A sum of squares for two coupled anharmonic coordinates

(a) A particle in two dimensions has H = −∇² + V with V = 2x⁴ − x³y + y⁴ + x²/2 + xy/4 (ħ²/2m = 1). E₀ is its lowest energy. Enclose E₀ between a sum of squares and a Gaussian.
(b) As in (a), with V = 2x⁴ − x³y + y⁴ + x²/2 + xy.
(c) As in (a), with V = 2x⁴ − x³y + y⁴ + x²/2 + 4xy.

Bounds are rounded outwards (lower ones down, upper ones up). Gaps and percentages come from the rounded numbers as printed.

(a) For any real vector field W, H = ΣAᵢ†Aᵢ + U with Aᵢ = ∂ᵢ + Wᵢ and U = V + div W − |W|². So E₀ ≥ min U.

W = (x, y) has div W = 2 and |W|² = x² + y², so
  U = 2x⁴ − x³y + y⁴ − x²/2 + xy/4 − y² + 2
    = 2(x² − xy/4 − y²/8 − 1/8)² + (31/32)(−2xy/31 + y² − 17/31)² + (23/62)(xy + 7/92)² + 1233/736
and E₀ ≥ 1233/736 > 1.675.

W = (4x/3, y) has div W = 7/3 and |W|² = 16x²/9 + y², so
  U = 2x⁴ − x³y + y⁴ − 23x²/18 + xy/4 − y² + 7/3
    = 2(x² − xy/4 − y²/8 − 23/72)² + (31/32)(−2xy/31 + y² − 167/279)² + (23/62)(xy − 7/36)² + 4583/2592
and E₀ ≥ 4583/2592 > 1.768.

Upper bound. Let ψ² be Gaussian with covariance C = [[α, κ], [κ, β]] and mean 0, so that its kinetic energy is tr C⁻¹/4. Here ⟨V⟩ = 6α² − 3ακ + 3β² + α/2 + κ/4. With α = 1/4, β = 1/3 and κ = 1/75, E₀ ≤ (1875/1871 + 5625/7484) + (3/8 − 1/100 + 1/3 + 1/8 + 1/300) < 2.581.

So 1.768 ≤ E₀ ≤ 2.581, a gap of 32% of the zero-point energy (2.53). Numerically (uncertified) E₀ ≈ 2.5306. On the same scale the lower bounds 1.675 and 1.768 miss it by 34% and 30%, and the upper by 2.0%.

(b) W = (x, y) has div W = 2 and |W|² = x² + y², so
  U = 2x⁴ − x³y + y⁴ − x²/2 + xy − y² + 2
    = 2(x² − xy/4 − y²/4 − 1/8)² + (7/8)(−xy/7 + y² − 9/14)² + (6/7)(xy + 5/12)² + 35/24
and E₀ ≥ 35/24 > 1.458.

W = (4x/3 + y/6, x/6 + 5y/6) has div W = 13/6 and |W|² = 65x²/36 + 13xy/18 + 13y²/18, so
  U = 2x⁴ − x³y + y⁴ − 47x²/36 + 5xy/18 − 13y²/18 + 13/6
    = 2(x² − xy/4 − y²/8 − 47/144)² + (31/32)(−2xy/31 + y² − 85/186)² + (23/62)(xy − 59/414)² + 8663/4968
and E₀ ≥ 8663/4968 > 1.743.

Upper bound. Here ⟨V⟩ = 6α² − 3ακ + 3β² + α/2 + κ. With α = 1/4, β = 1/3 and κ = −1/150, E₀ ≤ (1875/1874 + 5625/7496) + (3/8 + 1/200 + 1/3 + 1/8 − 1/150) < 2.583.

So 1.743 ≤ E₀ ≤ 2.583, a gap of 33% of the zero-point energy (2.56). Numerically (uncertified) E₀ ≈ 2.5330. On the same scale the lower bounds 1.458 and 1.743 miss it by 42% and 31%, and the upper by 2.0%.

(c) W = (x, y) has div W = 2 and |W|² = x² + y², so
  U = 2x⁴ − x³y + y⁴ − x²/2 + 4xy − y² + 2
    = 2(x² − xy/4 − y²/4 − 3/8)² + (7/8)(−xy/7 + y² − 19/14)² + (6/7)(xy + 3/4)² + (x + y)² − 3/8
and E₀ ≥ −3/8 = −0.375.

W = (3x/2 + 3y/4, 3x/4 + 3y/4) has div W = 9/4 and |W|² = 45x²/16 + 27xy/8 + 9y²/8, so
  U = 2x⁴ − x³y + y⁴ − 37x²/16 + 5xy/8 − 9y²/8 + 9/4
    = 2(x² − xy/4 − y²/16 − 37/64)² + (127/128)(−4xy/127 + y² − 325/508)² + (63/508)(xy + 1/36)² + 677/576
and E₀ ≥ 677/576 > 1.175.

Upper bound. Here ⟨V⟩ = 6α² − 3ακ + 3β² + α/2 + 4κ. With α = 3/10, β = 2/5 and κ = −1/10, E₀ ≤ (10/11 + 15/22) + (27/50 + 9/100 + 12/25 + 3/20 − 2/5) = 674/275 < 2.451.

So 1.175 ≤ E₀ ≤ 2.451, a gap of 39% of the zero-point energy (3.26). Numerically (uncertified) E₀ ≈ 2.3610. On the same scale the lower bounds −0.375 and 1.175 miss it by 84% and 36%, and the upper by 2.8%.